The first gap of a non-separable two-dimensional optical lattice, without searching the zone

An atom in the infinite continuum has H = −(∂x² + ∂y²) + V, of period 2π in each coordinate, with

V = −C₁ − 0.8 C₂ − 0.4 C₃
C₁ = cos x
C₂ = cos y
C₃ = cos x cos y

All quantities are dimensionless, and Eₙ(k) is the nth Bloch level. Bound Δ = min E₂(k) − max E₁(k).

Bounds are rounded outwards (lower ones down, upper ones up). Percentages and bounds on Δ come from the printed numbers.

First compare with separable potentials. For factors in [−1, 1], a product falls short of 1 by at most the sum of their shortfalls, and is at most the mean of their squares. Both bounds are exact at the origin:

−1 + cos x + cos y ≤ C₃ ≤ 1/2 + (1/4) cos 2x + (1/4) cos 2y
V ≥ V₋ = −0.2 − cos x − 0.1 cos 2x − 0.8 cos y − 0.1 cos 2y
V ≤ V₊ = 0.4 − 1.4 cos x − 1.2 cos y

Their bands are sums of one-dimensional bands, whose edges are periodic or antiperiodic levels. Leaving out the constants:

axis | V₋: band 1 starts above | V₋: band 2 starts above | V₊: band 1 ends below
x | −0.398 | 0.619 | −0.624
y | −0.277 | 0.573 | −0.484

So E₁ ≤ 0.4 − 0.624 − 0.484 = −0.708 and, exciting along y, E₂ ≥ −0.2 − 0.398 + 0.573 = −0.025. That proves Δ ≥ 0.683.

Next put walls at x, y = ±π. Every Bloch state is allowed by free (Neumann) walls, and every state within hard (Dirichlet) walls obeys any Bloch condition. So at all k, E₂ is at least the second free level N₂, and E₁ at most the first hard level D₁. The box's states separate by parity. Term by term, V ≥ v = −(1×1 + 0.8×1 + 0.4×1) = −2.2.

The factor cosⁿ(x/2) vanishes on the walls, and has ⟨−∂x²⟩ = n²/(8n − 4) and ⟨cos hx⟩ = n!²/[(n − h)!(n + h)!]. The product with n = 2 and 2 has kinetic energy 1/3 + 1/3, and ⟨C₁⟩ = 2/3, ⟨C₂⟩ = 2/3 and ⟨C₃⟩ = 4/9. So D₁ ≤ −0.711, which with the bound from V₋ gives Δ ≥ 0.686.

N₂ is the least of the second all-even free level and the other parities' lowest ones. To see how one is bounded, take the lowest that is odd only in y.

function | kinetic energy t | mean square
f₁ = sin(y/2) | 0.25 | 1/2
f₂ = cos x sin(y/2) | 1.25 | 1/4
f₃ = sin(3y/2) | 2.25 | 1/2
f₄ = cos x sin(3y/2) | 3.25 | 1/4
f₅ = cos 2x sin(y/2) | 4.25 | 1/4
f₆ = cos 2x sin(3y/2) | 6.25 | 1/4

C₁f₁ = f₂
C₂f₁ = −(1/2) f₁ + (1/2) f₃
C₃f₁ = −(1/2) f₂ + (1/2) f₄
Vf₁ = 0.4 f₁ − 0.8 f₂ − 0.4 f₃ − 0.2 f₄
C₁f₂ = (1/2) f₁ + (1/2) f₅
C₂f₂ = −(1/2) f₂ + (1/2) f₄
C₃f₂ = −(1/4) f₁ + (1/4) f₃ − (1/4) f₅ + (1/4) f₆
Vf₂ = −0.4 f₁ + 0.4 f₂ − 0.1 f₃ − 0.4 f₄ − 0.4 f₅ − 0.1 f₆

Orthogonal to f₁ and f₂, H ≥ t + v ≥ 2.25 − 2.2 = 0.05. So E = −0.27 is a lower bound if the Schur complement of H − E on f₁ and f₂ is nonnegative. Each other function lowers that by at most the product of its couplings over t + v − E, which leaves 1/2 × [[a, b], [b, c]], with
a = 0.92 − 0.16/0.32 − 0.02/1.32 ≥ 0.404
c = 0.96 − 0.01/0.32 − 0.08/1.32 − 0.08/2.32 − 0.005/4.32 ≥ 0.832
|b| = |−0.4 − 0.04/0.32 − 0.04/1.32| ≤ 0.556
As a > 0 and ac ≥ b², this level is at least −0.27. That is no better than the −0.025 from V₋.

In large bases of sines and cosines, Ritz's method and a Schur complement, with V ≥ −2.2 on the omitted functions, give:

walls | first function | its energy | lowest level | second level
free | 1 | 0 | [−0.793, −0.792] | [0.895, 0.896]
free | sin(y/2) | 0.65 | [0.21928, 0.21929] | –
free | sin(x/2) | 0.75 | [0.355, 0.356] | –
free | sin(x/2) sin(y/2) | 1.3 | [1.124, 1.125] | –
hard | cos(x/2) cos(y/2) | −0.5 | [−0.74644, −0.74643] | –

So N₂ ≥ 0.21928, from the sin(y/2) level, D₁ ≤ −0.74643, and Δ ≥ 0.96571. Conversely, E₂ ≤ 0.21929 at k = (0, 1/2) and E₁ ≥ −0.74644 at (1/2, 1/2), so Δ ≤ 0.96573. Reflected in the walls, a box's states are Bloch states, and here the walls lose nothing within the precision. Smaller bases, with at least one function for each level, fall short of that upper bound on Δ as follows.

kinetic energy up to | free functions | N₂ ≥ | D₁ ≤ | Δ ≥ | relative shortfall | time
1 | 6 | −1.15 | −0.49 | −0.66 | 168% | 7 ms
2.5 | 13 | 0.03 | −0.72 | 0.75 | 22% | 21 ms
5 | 22 | 0.2157 | −0.7415 | 0.9572 | 0.88% | 8 ms
10 | 39 | 0.21924 | −0.74640 | 0.96564 | 0.0093% | 12 ms

Moving one pair of walls to 0 and 2π gives N₂ ≥ −0.774 and D₁ ≤ 0.407 for x; N₂ ≥ −0.766 and D₁ ≤ 0.256 for y. Each of these fails to separate the bands.